Frustrated O(4) quantum rotors on the lattice of corner-sharing octahedra

Each site of the infinite lattice of corner-sharing octahedra (the anion sites of a cubic perovskite) has a unit vector n with 4 components, whose squared angular momentum L² has levels l(l + 2). A site has 8 neighbours.
H = ½ Σ L_i² + 2 Σ_⟨ij⟩ n_i·n_j.
Bound the ground-state energy per site, e.

Bounds are rounded outwards (lower ones down, upper ones up). Gaps come from the printed bounds.

Write the coupling as −8n·γn, where the matrix γ has −1/8 on bonds. Since (Σ n)² ≥ 0 on each triangle, −1 ≤ γ ≤ 1/2, and dropping L² gives e ≥ −4. Next give each bond the share |γ_ij| of its ends' kinetic energy. Its ground state is rotation invariant, and there it is |γ_ij| times the pendulum L² − 16 cos θ, with cos θ = −n_i·n_j, which is tridiagonal on the zonal harmonics C_l, since cos θ C_l = ((l + 2)C_(l+1) + l C_(l−1))/(2l + 2). Its off-diagonal entries are negative, so putting any positive numbers in place of the C_l bounds it by the least ratio of a row's value to its C_l. Successive ratios C_l/C_(l−1) = 0.552, 0.384, 0.276, 0.207, 0.194, 1, 1, … give at least −8.856. The shares add up to ½ per site, so e ≥ −4.428.

Completing a square gives L_i² ≥ div F_i − F_i² for any tangent field F_i. For a matrix B = b(γ), let F_i be the part of (Bn)_i tangent to the sphere, and s = n_i·(Bn)_i. Then L_i² ≥ 3(B_ii − s) + s² − (Bn)_i², and s² − 3s ≥ −9/4. What is left of H is a quadratic form in unit vectors, which its extreme eigenvalue bounds, so
e ≥ (3/2) tr b − 9/8 − ½ max(b² + 16γ),
with the trace taken per site and the maximum over −1 ≤ γ ≤ 1/2. Closed walks give tr γ² = 8/8² = 1/8, tr γ³ = −16/8³ = −1/32, tr γ⁴ = 168/8⁴, tr γ⁵ = −720/8⁵ and tr γ⁶ = 5408/8⁶, while tr γ = 0.
b = 2.41 − 2.61γ has tr b = 2.41 and b² + 16γ = 5.8081 + 3.4198γ + 6.8121γ² ≤ 9.222, so e ≥ −2.121.
b = 2.84 − 3.28γ − 2.03γ² has tr b = 2.58625 and b² + 16γ = 8.0656 − 2.6304γ − 0.772γ² + 13.3168γ³ + 4.1209γ⁴ ≤ 8.483, so e ≥ −1.488.
b = 2.87 − 2.98γ − 2.54γ² − 1.61γ³ has tr b ≈ 2.60281 and b² + 16γ = 8.2369 − 1.1052γ − 5.6992γ² + 5.897γ³ + 16.0472γ⁴ + 8.1788γ⁵ + 2.5921γ⁶ ≤ 8.296, so e ≥ −1.369.
The spherical model's b = √(8 − 16γ) has tr b ≥ 2.6180 by Gauss quadrature, so e ≥ −1.198.

From above, independent rotors with |ψ|² = exp(κ cos θ), about axes that sum to zero on each triangle, have ⟨cos θ⟩ = m(κ) = I₂(κ)/I₁(κ) and energy (3/8)κm − 4m². At κ = 4.3, m = 0.6789 and e ≤ −0.748. If |ψ|² is the distribution of the directions of correlated Gaussian vectors, the bound is only −0.681.

The table collects the lower bounds, by the degree of b. Gaps to −0.748 are relative to the best trial state's |e|, 0.748.
method | e ≥ | gap | seconds
single bonds | −4.428 | 492% | –
degree 1 | −2.121 | 184% | 0.005
degree 2 | −1.488 | 99% | 0.005
degree 3 | −1.369 | 83% | 0.007
degree 5 | −1.256 | 68% | 0.02
degree 8 | −1.216 | 63% | 0.08
square root | −1.198 | 60% | 0.1
So −1.198 ≤ e ≤ −0.748. Second-order perturbation theory gives −(4 × 4)/12 ≈ −1.333, below the proved floor.

With N components, the coupling scaled as N(N − 1), and the better lower bound's gap relative to the size of the upper bound:
N | factor | e ≥ (bonds) | e ≥ (square root) | e ≤ | state | gap
2 | 1/6 | −0.791 | −0.258 | −0.153 | product | 69%
3 | 1/2 | −2.262 | −0.649 | −0.401 | product | 62%
5 | 5/3 | −7.28 | −1.91 | −1.19 | product | 61%
9 | 6 | −25.65 | −6.35 | −4.49 | Gaussian | 41%
16 | 20 | −84.48 | −20.32 | −15.49 | Gaussian | 31%
32 | 248/3 | −346.64 | −81.83 | −65.43 | Gaussian | 25%